Diffusion coefficient of an exclusion process with neighbour-dependent hopping

Each site of an infinite chain is empty (0) or holds a particle (1). Strings of adjacent sites change at these rates:
0100 ⇌ 0010: 4 both ways
1101 ⇌ 1011: 1 both ways
In equilibrium the sites are independent, and 0, 1 have probabilities 2/3, 1/3. Particles are conserved, so there is no gap: if nothing else is conserved, hydrodynamics predicts that a wave of small wave number k relaxes at the rate Dk². Bound the Green–Kubo coefficient D.

Bounds are rounded outwards (lower ones down, upper ones up). Percentages come from the printed bounds, and the one after “at least” is rounded down.

The density is 1/3, and the particle number's variance per site is χ = 2/9. By the Varadhan–Spohn formula, Dχ is the infimum of ΣPc(d + δG)². The sum is over the forward moves, of probability P, rate c and particle displacement d, and δG is the change in any weighted count G of local patterns. G = 0 gives Dχ ≤ (8/81)(4) + (2/81) = 34/81, so D ≤ 17/9.

Upper bounds. Let N count a pattern, with * for any site. Scaling one count optimally removes b²/A, where b = ΣPc·d·δG and A = ΣPc·δG². For G = N(1*11) − N(11*1), the flux Pc splits by (d, δG) as (1, 0): 2098/6561, (1, 1): 592/6561, (1, 2): 64/6561. The distinct gains from a pattern of up to 4 sites that contains no 0, alone or less its mirror image:
G | b | A | D ≤
N(1*11) | 40/729 | 128/2187 | 1.658
N(1*11) − N(11*1) | 80/729 | 848/6561 | 1.470

Lower bounds. Take other reversible rates a, of either sign, on the same moves, such that forward minus backward rates in a window equal h(window less its last site) − h(window less its first). Then ΣPa·δG = 0 for every G, and Cauchy–Schwarz gives Dχ ≥ (ΣPad)²/Σ(Pa²/c).
With each rule padded to 4 sites, take a = 1 for 0100→0010, −1 for 1101→1011. Then h = [*1*] − [*11] + [1*1] − [11*], where brackets test a pattern. So Dχ ≥ (2/27)²/(4/81), and D ≥ 1/2.

Optimizing over all patterns, or all such rates, within a window:
sites | independent choices of a | D ≥ | D ≤ | seconds
2 | – | – | 1.889 | <0.01
3 | – | – | 1.889 | <0.01
4 | 1 | 0.5000 | 1.470 | <0.01
5 | – | – | 1.313 | <0.01
6 | 1 | 0.5000 | 1.176 | 0.02
7 | – | – | 1.083 | 0.06
8 | 2 | 0.5000 | 1.009 | 0.4
10 | 4 | 0.5000 | – | 1

So 0.5000 ≤ D ≤ 1.009, a width of 50% of the upper bound. The uncorrelated estimate G = 0 is too high by at least 87%. With the same rates at other densities (a on 8 sites, G on 7):
density | bound from G = 0 | D ≥ | D ≤
1/19 | 3.593 | 3.524 | 3.551
1/7 | 2.960 | 2.500 | 2.696
3/5 | 1.000 | 0.1000 | 0.3167
9/11 | 0.8017 | 0.5975 | 0.6178